A lower bound worked in full for maleimide (C₄H₃NO₂) with C1–O1 at 1.7 Å, (4e, 4o)

The model geometry is planar C2v, with these bond lengths in Å: C1–O1, C4–O2 1.20; C1–C2, C3–C4 1.49; C1–N, C4–N 1.38; C2–C3 1.33; C2–H1, C3–H2 1.07; N–H3 1.01. Angles: C4–N–C1 112°, O1–C1–N 126°, H1–C2–C1 122°. From there C1–O1 is set to 1.7 Å, the pieces moving rigidly. H is the Coulomb Hamiltonian of 4 electrons in the 4 natural orbitals of a ¹A′ CASSCF/6-31G solution, with 23 inner orbitals (20 a′, 3 a″) kept full.

Orbitals (Cs labels; main atomic weights):
1 (a′): σ(C1–O1); O1 2p 55%, C1 2p 31%
2 (a″): π(C1–O1); O1 2p 69%, C1 2p 26%
3 (a″): π*(C1–O1); C1 2p 52%, O1 2p 31%
4 (a′): σ*(C1–O1); O1 2p 44%, C1 2p 30%

With E_pq = Σ_σ a†_pσ a_qσ, and leaving out the constant energy of the nuclei and inner orbitals, H = Σ h_pq E_pq + ½ Σ (pq|rs)(E_pq E_rs − δ_qr E_ps). The integrals below, rounded to whole millihartrees (mEh), define this finite model, whose lower bounds say nothing about the continuum. Those not related to them by permutation symmetry are zero.
h₁₁ = −2115, h₂₂ = −1882, h₃₃ = −1545, h₄₄ = −1747, h₁₄ = −217, h₂₃ = 350
(11|11) = 582, (22|22) = 522, (33|33) = 453, (44|44) = 654, (11|22) = 492, (11|33) = 455, (11|44) = 602, (22|33) = 453, (22|44) = 522, (33|44) = 489
(12|12) = 28, (13|13) = 22, (14|14) = 209, (23|23) = 183, (24|24) = 25, (34|34) = 32
(11|14) = 42, (11|23) = −84, (12|13) = 3, (12|24) = 4, (12|34) = −26, (13|24) = −20, (13|34) = −9, (14|22) = 97, (14|23) = −159, (14|33) = 14, (14|44) = 60, (22|23) = −147, (23|33) = −51, (23|44) = −99, (24|34) = −1

Enclose its lowest singlet energy E by a trial state and a certificate short enough to check.

Energy bounds are rounded outwards (lower ones down, upper ones up), and floors on eigenvalues and the certificate's constant are rounded down. Gaps come from the printed energies.

The determinant Φ with occupations |2200⟩ has E₀ = 2h₁₁ + 2h₂₂ + (11|11) + (22|22) + 4(11|22) − 2(12|12) = −4978. These orthogonal functions have its spin:
E₃₂E₄₁Φ, with squared norm 4 and coupling to Φ −2(13|24) + 4(14|23) = −596
E₃₂²Φ/2, with coupling to Φ (23|23) = 183, lies −2h₂₂ + 2h₃₃ − (22|22) + (33|33) − 4(11|22) + 4(11|33) + 2(12|12) − 2(13|13) = 469 above it
E₄₁²Φ/2, with coupling to Φ (14|14) = 209
E₃₁²E₄₂²Φ/4, with coupling to Φ 0
On Φ and these, H − E₀ has the lower triangle [0; −596, 4162; 183, −584, 469; 209, −584, 0, 934; 0, −596, 209, 183, 1393]. The coefficients 1, 0.09, −0.25, −0.16, 0.09 give E ≤ −4978 − 148.673/1.1286 ≤ −5109.73. Full CI, which is numerically exact, gives E ≤ −5119.589, so the correlation energy E₀ − E is 141.589 mEh.

On 4 electrons, H is a sum over pairs of K = (h + h′)/3 + v, where h and h′ act on the pair's two electrons and v is their repulsion. A singlet has on average 3 singlet and 3 triplet pairs. Each costs at least K's lowest eigenvalue for its spin (the D condition). The normalized pair 11 has 2×(−2115)/3 + 582 = −828.0, and 12 has (−2115 − 1882)/3 + 492 ± 28. Here are K's blocks, as rounded lower triangles, each with a floor on its eigenvalues that was proved by exact elimination.
Singlet 11, 14, 22, 23, 33, 44: [−828.0; −42.9, −476.3; 28.0, 5.7, −732.7; 4.2, −46.0, −42.9, −506.3; 22.0, −12.7, 183.0, 92.9, −577.0; 209.0, −17.4, 25.0, −1.4, 32.0, −510.7] ≥ −935.6
Singlet 12, 13, 24, 34: [−812.3; 35.7, −743.0; 28.7, −185.0, −662.7; −179.0, −67.3, 16.7, −576.3] ≥ −925.9
Triplet 12, 13, 24, 34: [−868.3; 29.7, −787.0; −20.7, 133.0, −712.7; 139.0, 49.3, 18.7, −640.3] ≥ −943.4
Triplet 14, 23: [−894.3; −6.0, −872.3] ≥ −895.9
So E ≥ −3×935.6 − 3×943.4 = −5637.0, a gap of 365% of the correlation energy.

Holes give the Q condition. The full shell has the Fock elements F₁₁ = −2115 + 582 + 2×492 − 28 + 2×455 − 22 + 2×602 − 209 = 1306, F₂₂ = −1882 + 522 + 2×492 − 28 + 2×453 − 183 + 2×522 − 25 = 1338, F₃₃ = −1545 + 453 + 2×455 − 22 + 2×453 − 183 + 2×489 − 32 = 1465, F₄₄ = −1747 + 654 + 2×602 − 209 + 2×522 − 25 + 2×489 − 32 = 1867, F₁₄ = 112 and F₂₃ = −216, and the energy tr(h + F) = −1313. Its 4 holes have −F for h and the same repulsion, and form 3 singlet and 3 triplet pairs.
Singlet 11, 14, 22, 23, 33, 44: [−288.7; 6.6, −246.7; 28.0, 5.7, −370.0; 4.2, −46.0, −106.1, −298.3; 22.0, −12.7, 183.0, 29.7, −523.7; 209.0, 32.1, 25.0, −1.4, 32.0, −590.7] ≥ −702.6
Singlet 12, 13, 24, 34: [−361.3; −9.0, −446.7; 63.7, −185.0, −521.3; −179.0, −32.3, −28.0, −589.7] ≥ −701.6
Triplet 12, 13, 24, 34: [−417.3; −15.0, −490.7; −55.7, 133.0, −571.3; 139.0, 14.3, −26.0, −653.7] ≥ −721.6
Triplet 14, 23: [−664.7; −6.0, −664.3] ≥ −670.6
So E ≥ −1313 − 3×702.6 − 3×721.6 = −5585.6, a gap of 329%.

Subtracting squares first does better. Let γ_pq = ⟨E_pq⟩ and Γ_pq,rs = Σ_στ ⟨a†_pσ a†_qτ a_sτ a_rσ⟩ = Γ_qp,sr = Γ_rs,pq in a real state, so that ⟨H⟩ = Σ h_pq γ_pq + ½ Σ (pr|qs) Γ_pq,rs. ‖B‖² is ⟨B†B⟩ summed over any spin components, P†_pq = a†_p↑a†_q↓ + a†_q↑a†_p↓ (one term if p = q), and T†_pq creates a normalized triplet pair.
s₁ = ‖E₁₄ − 0.9E₂₃ − 0.52E₃₂ + 0.36E₄₁‖² = 0.1296γ₁₁ + 0.2704γ₂₂ + 0.81γ₃₃ + γ₄₄ + 1.1296Γ₁₄,₄₁ + 1.0804Γ₂₃,₃₂ + 0.72Γ₁₁,₄₄ − 1.688Γ₁₂,₄₃ − 2.1744Γ₁₃,₄₂ + 0.936Γ₂₂,₃₃
s₂ = ‖T†₁₄‖² = 3 − 1.5γ₁₁ − 1.5γ₄₄ + 0.5Γ₁₄,₁₄ − 0.5Γ₁₄,₄₁
s₃ = ‖P†₂₂ − 0.62P†₂₃ + 0.2P†₃₃ + 0.06P†₁₄‖² = 1.816 − 0.0036γ₁₁ − 1.3844γ₂₂ − 0.4244γ₃₃ − 0.0036γ₄₄ + 1.488γ₂₃ + 0.0036Γ₁₄,₁₄ + 0.0036Γ₁₄,₄₁ + 0.5Γ₂₂,₂₂ + 0.3844Γ₂₃,₂₃ + 0.3844Γ₂₃,₃₂ + 0.02Γ₃₃,₃₃ + 0.12Γ₁₄,₂₂ − 0.0744Γ₁₄,₂₃ − 0.0744Γ₁₄,₃₂ + 0.024Γ₁₄,₃₃ − 1.24Γ₂₂,₂₃ + 0.2Γ₂₂,₃₃ − 0.248Γ₂₃,₃₃
s₄ = ‖P†₁₂ − 0.22P†₃₄ + 0.05P†₁₃‖² = 2.1018 − 1.0025γ₁₁ − γ₂₂ − 0.0509γ₃₃ − 0.0484γ₄₄ + 0.022γ₁₄ − 0.1γ₂₃ + Γ₁₂,₁₂ + Γ₁₂,₂₁ + 0.0025Γ₁₃,₁₃ + 0.0025Γ₁₃,₃₁ + 0.0484Γ₃₄,₃₄ + 0.0484Γ₃₄,₄₃ + 0.1Γ₁₂,₁₃ + 0.1Γ₁₂,₃₁ − 0.44Γ₁₂,₃₄ − 0.44Γ₁₂,₄₃ − 0.022Γ₁₃,₃₄ − 0.022Γ₁₃,₄₃
s₅ = ‖P†₁₁ + 0.48P†₂₂ + 0.24P†₄₄ + 0.19P†₃₃‖² = 1.3241 − γ₁₁ − 0.2304γ₂₂ − 0.0361γ₃₃ − 0.0576γ₄₄ + 0.5Γ₁₁,₁₁ + 0.1152Γ₂₂,₂₂ + 0.01805Γ₃₃,₃₃ + 0.0288Γ₄₄,₄₄ + 0.48Γ₁₁,₂₂ + 0.19Γ₁₁,₃₃ + 0.24Γ₁₁,₄₄ + 0.0912Γ₂₂,₃₃ + 0.1152Γ₂₂,₄₄ + 0.0456Γ₃₃,₄₄
s₆ = ‖E₁₄ − 0.31E₃₃ + 0.22E₄₁ − 0.21E₃₂‖² = 0.0484γ₁₁ + 0.0441γ₂₂ + 0.0961γ₃₃ + γ₄₄ + 0.1302γ₂₃ + 1.0484Γ₁₄,₄₁ + 0.0441Γ₂₃,₃₂ + 0.0961Γ₃₃,₃₃ + 0.44Γ₁₁,₄₄ − 0.42Γ₁₂,₄₃ − 0.0924Γ₁₃,₄₂ − 0.7564Γ₁₃,₄₃ + 0.1302Γ₂₃,₃₃
s₇ = ‖E₁₄ + 0.53E₂₂ − 0.48E₁₁ + 0.27E₄₁‖² = 0.3033γ₁₁ + 0.2809γ₂₂ + γ₄₄ − 0.96γ₁₄ + 0.2304Γ₁₁,₁₁ − 0.5088Γ₁₂,₁₂ + 1.0729Γ₁₄,₄₁ + 0.2809Γ₂₂,₂₂ − 1.2192Γ₁₁,₁₄ + 0.54Γ₁₁,₄₄ + 1.3462Γ₁₂,₄₂
s₈ = ‖E₁₃ − 0.68E₂₄‖² = γ₃₃ + 0.4624γ₄₄ + Γ₁₃,₃₁ + 0.4624Γ₂₄,₄₂ − 1.36Γ₁₄,₃₂

In ⟨H⟩ − 139.2s₁ − 82s₂ − 111s₃ − 46.6s₄ − 46s₅ − 100s₆ − 37s₇ − 41s₈, these coefficients change:
constant: −3×82 − 1.816×111 − 2.1018×46.6 − 1.3241×46 ≥ −606.43
γ₁₁: −2115 − 0.1296×139.2 + 1.5×82 + 0.0036×111 + 1.0025×46.6 + 46 − 0.0484×100 − 0.3033×37 ≈ −1932.99
γ₂₂: −1882 − 0.2704×139.2 + 1.3844×111 + 46.6 + 0.2304×46 − 0.0441×100 − 0.2809×37 ≈ −1723.58
γ₃₃: −1545 − 0.81×139.2 + 0.4244×111 + 0.0509×46.6 + 0.0361×46 − 0.0961×100 − 41 ≈ −1657.22
γ₄₄: −1747 − 139.2 + 1.5×82 + 0.0036×111 + 0.0484×46.6 + 0.0576×46 − 100 − 37 − 0.4624×41 ≈ −1913.85
γ₁₄: −434 − 0.022×46.6 + 0.96×37 ≈ −399.51
γ₂₃: 700 − 1.488×111 + 0.1×46.6 − 0.1302×100 ≈ 526.47
Γ₁₁,₁₁: 291 − 0.5×46 − 0.2304×37 ≈ 259.48
Γ₁₂,₁₂: 492 − 46.6 + 0.5088×37 ≈ 464.23
Γ₁₂,₂₁: 28 − 46.6 = −18.6
Γ₁₃,₁₃: 455 − 0.0025×46.6 ≈ 454.88
Γ₁₃,₃₁: 22 − 0.0025×46.6 − 41 ≈ −19.12
Γ₁₄,₁₄: 602 − 0.5×82 − 0.0036×111 ≈ 560.6
Γ₁₄,₄₁: 209 − 1.1296×139.2 + 0.5×82 − 0.0036×111 − 1.0484×100 − 1.0729×37 ≈ −52.18
Γ₂₂,₂₂: 261 − 0.5×111 − 0.1152×46 − 0.2809×37 ≈ 189.81
Γ₂₃,₂₃: 453 − 0.3844×111 ≈ 410.33
Γ₂₃,₃₂: 183 − 1.0804×139.2 − 0.3844×111 − 0.0441×100 ≈ −14.47
Γ₂₄,₄₂: 25 − 0.4624×41 ≈ 6.04
Γ₃₃,₃₃: 226.5 − 0.02×111 − 0.01805×46 − 0.0961×100 ≈ 213.84
Γ₃₄,₃₄: 489 − 0.0484×46.6 ≈ 486.74
Γ₃₄,₄₃: 32 − 0.0484×46.6 ≈ 29.74
Γ₄₄,₄₄: 327 − 0.0288×46 ≈ 325.68
Γ₁₁,₁₄: 84 + 1.2192×37 ≈ 129.11
Γ₁₁,₂₂: 28 − 0.48×46 = 5.92
Γ₁₁,₃₃: 22 − 0.19×46 = 13.26
Γ₁₁,₄₄: 209 − 0.72×139.2 − 0.24×46 − 0.44×100 − 0.54×37 ≈ 33.76
Γ₁₂,₁₃: −168 − 0.1×46.6 = −172.66
Γ₁₂,₃₁: 6 − 0.1×46.6 = 1.34
Γ₁₂,₃₄: −40 + 0.44×46.6 ≈ −19.5
Γ₁₂,₄₂: 194 − 1.3462×37 ≈ 144.19
Γ₁₂,₄₃: −318 + 1.688×139.2 + 0.44×46.6 + 0.42×100 ≈ −20.53
Γ₁₃,₃₄: −18 + 0.022×46.6 ≈ −16.97
Γ₁₃,₄₂: −318 + 2.1744×139.2 + 0.0924×100 ≈ −6.08
Γ₁₃,₄₃: 28 + 0.022×46.6 + 0.7564×100 ≈ 104.67
Γ₁₄,₂₂: 8 − 0.12×111 = −5.32
Γ₁₄,₂₃: −52 + 0.0744×111 ≈ −43.74
Γ₁₄,₃₂: −40 + 0.0744×111 + 1.36×41 ≈ 24.02
Γ₁₄,₃₃: −18 − 0.024×111 ≈ −20.66
Γ₂₂,₂₃: −294 + 1.24×111 = −156.36
Γ₂₂,₃₃: 183 − 0.936×139.2 − 0.2×111 − 0.0912×46 ≈ 26.31
Γ₂₂,₄₄: 25 − 0.1152×46 ≈ 19.7
Γ₂₃,₃₃: −102 + 0.248×111 − 0.1302×100 ≈ −87.49
Γ₃₃,₄₄: 32 − 0.0456×46 ≈ 29.9
Sharing each, unrounded, among its equal moments gives new integrals, and a new K.
Singlet 11, 14, 22, 23, 33, 44: [−769.71; −2.87, −773.86; 5.92, −3.76, −769.44; 4.24, −9.86, 13.53, −731.07; 13.26, −14.61, 26.31, 62.22, −677.13; 33.76, −9.31, 19.70, −1.41, 29.90, −624.55] ≥ −777.65
Singlet 12, 13, 24, 34: [−773.23; 2.09, −760.97; 9.51, −29.04, −684.44; −20.01, −22.74, −12.25, −673.87] ≥ −777.69
Triplet 12, 13, 24, 34: [−736.03; 0.75, −722.74; −1.51, −22.96, −696.52; 0.52, 5.76, −10.25, −733.36] ≥ −736.20
Triplet 14, 23: [−669.50; −33.88, −702.13] ≥ −723.42
So E ≥ −606.43 − 3×777.69 − 3×736.20 = −5148.10, a gap of 20%, and with the short trial state −5148.10 ≤ E ≤ −5109.73.

What each square buys, with the weights optimized afresh each time:
square | E ≥ with those up to it | E ≥ with all but it
s₁ | −5372 | −5477
s₂ | −5310.6 | −5234.6
s₃ | −5251.9 | −5265.3
s₄ | −5224.1 | −5222.0
s₅ | −5211.7 | −5186.5
s₆ | −5199.2 | −5197.4
s₇ | −5167.8 | −5196.4
s₈ | −5147.8 | −5167.8

A semidefinite program over all squares of aa, a†a† and a†a (DQG) certifies −5127.32 (a gap of 5.5%, in 0.03 s). Adding T1 and T2′, the sums of two squares of cubic operators whose three-electron terms cancel, gives −5121.126 (a gap of 1.1%, in 0.08 s).